Closed-walk bounds for the Γ-matrix Kitaev model on the trellis lattice, K = (3, 2, 3)

Spins 3/2, each with five anticommuting Hermitian matrices Γ that square to 1, sit on the infinite trellis lattice (3³.4²). Its 2D cell has two sites (A1, A2), and A1(1,0) is A1 shifted by (1,0) cells. Each cell's five bonds form three symmetry classes:
class 1, K₁ = 3: A1–A1(1,0), A2–A2(1,0) (making chains)
class 2, K₂ = 2: A1–A2, A1–A2(1,0) (making chains)
class 3, K₃ = 3: A1–A2(0,1) (making dimers)
A site uses a different Γ for each of its bonds in H = Σ K ΓᵢΓⱼ. Bound the ground-state energy per site, e, without assuming a flux sector.

Bounds are rounded outwards (lower ones down, upper ones up), and any percentage after “over” down. Gaps come from the printed bounds.

Kitaev's mapping turns H into free Majorana fermions with conserved bond signs uᵢⱼ = −uⱼᵢ = ±1. For the best signs, e = −⟨|ε|⟩/2, averaged over the eigenvalues ε of Mᵢⱼ = iKuᵢⱼ. Row sums show |ε| ≤ 13. The moments μₙ = ⟨εⁿ⟩ count closed walks, and odd loops cancel against their reverses. Let w₁, w₂, w₃, w₄, w₅, w₆ be the mean product of iu around these loops, from −1 (π flux) to 1:
w₁: A1–A1(1,0)–A2(1,1)–A2(0,1), one square a cell
w₂: A1–A2–A2(1,0)–A1(1,0), two squares a cell
w₃: A1–A2–A2(1,0)–A1(1,0)–A2(1,1)–A2(0,1), four hexagons a cell
w₄: A1–A1(1,0)–A1(2,0)–A2(2,1)–A2(1,1)–A2(0,1), one hexagon a cell
w₅: A1–A2–A2(1,0)–A2(2,0)–A1(2,0)–A1(1,0), two hexagons a cell
w₆: A1–A2(1,0)–A1(1,0)–A2(1,1)–A1(0,1)–A2(0,1), one hexagon a cell
With ΣK² = 35 at A1,
  μ₂ = 35
  μ₄ = 2175 + 324w₁ + 288w₂
  μ₆ = 160391 + 50544w₁ + 47520w₂ + 7776w₃ + 4374w₄ + 3888w₅ + 864w₆
  μ₈ = 12908035 + 6215616w₁ + 6015168w₂ + 1772928w₃ + 962280w₄ + 839808w₅ + 182016w₆ + 1286280v
where −1 ≤ v ≤ 1 averages the 58 further loops a cell that 8 steps can trace.

Cauchy–Schwarz gives e ≥ −√μ₂/2 ≥ −2.9581. An even polynomial that touches t = |ε| from above at 5 and 7 uses more:
  219275 + 19371t² − 183t⁴ + t⁶ − 120960t = (t − 5)²(t − 7)²(179 + 24t + t²) ≥ 0.
Averaging gives 120960⟨|ε|⟩ ≤ 659626 − 8748w₁ − 5184w₂ + 7776w₃ + 4374w₄ + 3888w₅ + 864w₆, which is at most 690460, at w₁ = −1, w₂ = −1, w₃ = 1, w₄ = 1, w₅ = 1 and w₆ = 1. So e ≥ −34523/12096 > −2.8541.

For a trial sector, take u = 1 along each bond as listed, but −1 on A1–A1(1,0) and A1–A2, repeated in every cell. Then w₁ = −1, w₂ = −1, w₃ = 1, w₄ = 1, w₅ = 1 and w₆ = 1, and this sector has μ₄ = 1563 and μ₆ = 79229. Hölder's inequality gives e ≤ −√(μ₂³/μ₄)/2 ≤ −2.6187, and polynomials under |ε| of degree 8 and 60 give −2.7850 and −2.8361. An uncertified band sum is −2.8361.

Any even polynomial above |ε| on [0, 13] bounds e from below once every loop is given its worst flux. A linear program picks one of each degree, and Sturm's theorem checks it. The last two columns describe the uncertified optimum, and like the gap they use the loop relations.
degree | loop types | e ≥ | with loop relations | relative gap to −2.8361 | touches at t | w₁, w₂, w₃, w₄
2 | 0 | −2.9581 | −2.9581 | 4.3% | 5.9 | –
4 | 2 | −2.9170 | −2.9170 | 2.9% | 5.7, 13.0 | −1, −1
6 | 6 | −2.8504 | −2.8504 | 0.50% | 4.2, 7.4 | −1, −1, 1, 1
8 | 27 | −2.8504 | −2.8474 | 0.40% | 4.1, 7.3, 13.0 | −1, −1, 1, 1
10 | 150 | −2.8504 | −2.8396 | 0.12% | 3.6, 6.4, 8.2 | −0.99, −0.99, 1, 1
The 5892 loop relations at degree 10 are among the linear inequalities that follow when two loops' signs fix that of a third.

The best lower bound is the table's entry for degree 10 with loop relations, from a separate polynomial that isn't printed. So −2.8396 ≤ e ≤ −2.8361. At degree 10 with the loop relations, w₁ ≥ −0.95 would force e ≥ −2.8355, so over 97% of those squares have π flux; and w₂ ≥ −0.94 would force e ≥ −2.8356, so over 97% of those squares have π flux; and w₃ ≤ 0.95 would force e ≥ −2.8359, so over 97% of those hexagons have zero flux. Only w₁, w₂ and w₃ were tested in this way.